Lower bounds from smaller clusters, for charges (−2, −1, −1, −1, +5) of masses (3, 2, 2, 2, 1) in a plane

Five point charges move in a continuous plane, with H = Σ pᵢ²/2mᵢ + Σᵢ<ⱼ qᵢqⱼ/rᵢⱼ and ħ = 1. Particles 1 to 5 have charges −2, −1, −1, −1, +5 and masses 3, 2, 2, 2, 1. E is the bottom of the spectrum, at zero total momentum. No exclusion principle is imposed, as if identical particles were bosons or all had different internal states. Labels such as 15 name groups of particles. Bound E by splitting H.

Bounds are rounded outwards (lower ones down, upper ones up). Gaps, and percentages of them, come from the printed numbers.

If H is split into pieces, E is at least the sum of their ground energies. An attraction −g/r with kinetic energy νk²/2, where the momentum k is conjugate to the separation, has the ground energy −2g²/ν. An isolated pair has ν = 1/mᵢ + 1/mⱼ:
attracting pairs | g | ν | energy alone
15 | 10 | 4/3 | −150
25, 35, 45 | 5 | 1.5 | −100/3

Drop the repulsions (12, 13, 14, 23, 24, 34) and divide each particle's kinetic energy equally among its attractions. Rounded down, the pairs get ν₁₅ = 7/12; ν₂₅ = ν₃₅ = ν₄₅ = 0.75, so E ≥ −2[100/(7/12) + 3 × 25/0.75] ≥ −542.86. Better, particle 5 gives 0.8 to 15, 0.07 to 25, 0.07 to 35 and 0.06 to 45. Then ν₁₅ = 17/15; ν₂₅ = ν₃₅ = 0.57; ν₄₅ = 0.56, and E ≥ −2[100/(17/15) + 2 × 25/0.57 + 25/0.56] ≥ −441.20.

At zero total momentum p₁ can be eliminated, and any combination Σcₙpₙ with cⱼ − cᵢ = 1 (and c₁ = 0) is conjugate to the separation of i and j. A semidefinite program picks
k₁₅ = 0.438p₂ + 0.438p₃ + 0.438p₄ + p₅, ν₁₅ = 1.196
k₂₅ = −0.784p₂ − 0.066p₃ − 0.066p₄ + 0.216p₅, ν₂₅ = 0.966
k₃₅ = −0.066p₂ − 0.784p₃ − 0.066p₄ + 0.216p₅, ν₃₅ = 0.966
k₄₅ = −0.066p₂ − 0.066p₃ − 0.784p₄ + 0.216p₅, ν₄₅ = 0.966
To three decimals, Σνk² is 0.832p₂² + 0.832p₃² + 0.832p₄² + 1.331p₅² + 0.667p₂·p₃ + 0.667p₂·p₄ + 0.665p₂·p₅ + 0.667p₃·p₄ + 0.665p₃·p₅ + 0.665p₄·p₅, and twice the kinetic energy is 0.833p₂² + 0.833p₃² + 0.833p₄² + 1.333p₅² + 0.667p₂·p₃ + 0.667p₂·p₄ + 0.667p₂·p₅ + 0.667p₃·p₄ + 0.667p₃·p₅ + 0.667p₄·p₅. Unrounded, the latter minus the former is positive semidefinite. So E ≥ −2[100/1.196 + 3 × 25/0.966] ≥ −322.51.

A triple can also keep part of a repulsion. Each takes a positive part of the kinetic form, which fixes its three ν (rounded here, with their shares of the isolated values; the rest of each is spent in triples that lack that pair). Its energy is at least inf (hφ)/φ for its Hamiltonian h and any φ > 0 (Barta). Here log φ is a polynomial of 255 terms in compactified distances, and Bernstein expansions verify the infimum. With optimized shares:
125 (and likewise 135, 145): potential −(10/3)/r₁₅ − 2.85/r₂₅ + 2/r₁₂, with ν₁₅ = 0.4383 (33%), ν₂₅ = 0.6642 (44%), ν₁₂ = 0.2554 (31%). Its pair 15 alone would have −50.70, and the triple is above −57.565.
235 (and likewise 245, 345): potential −1.075/r₂₅ − 1.075/r₃₅ + 1/r₂₃, with ν₂₅ = 0.2676 (18%), ν₃₅ = 0.2676 (18%), ν₂₃ = 0.1493 (15%). Its pair 25 alone would have −8.637, and the triple is above −10.386.
So E ≥ −3 × 57.565 − 3 × 10.386 ≥ −203.86.

From above, 300 correlated Gaussians give E ≤ −193.64, in ball arithmetic. Relative to that energy:
pieces | E ≥ | gap | seconds
pairs, equal shares | −542.86 | 180% | –
pairs, tuned shares | −441.20 | 128% | –
pairs, mixed momenta | −322.51 | 67% | 0.02
triples | −203.86 | 5.3% | 69
Thus −203.86 ≤ E ≤ −193.64, from the row for triples. Triples close 92% of the gap that pairs leave.

The rest is uncertified. The triples' own trial energies add up to −202.26, so up to about 16% of their gap comes from bounding them, and the rest from the splitting. With the repulsions dropped, the best triples would give about −313. In the Gaussian state the repulsion is 58.3 (12, 13, 14) and 19.4 (23, 24, 34), or 60% of the pairs' gap of 128.87. Each triple's mean in that state exceeds its bound. The last column is the loss, relative to |E|, of the best splitting without that triple and its copies.
triple | mean | excess, over all copies | loss without it
125 (×3) | −55.483 | 6.246 | 41%
235 (×3) | −9.065 | 3.963 | 11%

The relaxations' optimal ⟨1/r⟩, beside the Gaussian state's:
pairs | coupling | pairs' optimum | triples' optimum | Gaussians
12, 13, 14 | +2 | dropped | 9.4 | 9.72
15 | −10 | 33.4 | 30 | 29.9
23, 24, 34 | +1 | dropped | 5.5 | 6.47
25, 35, 45 | −5 | 20.7 | 12 | 11.0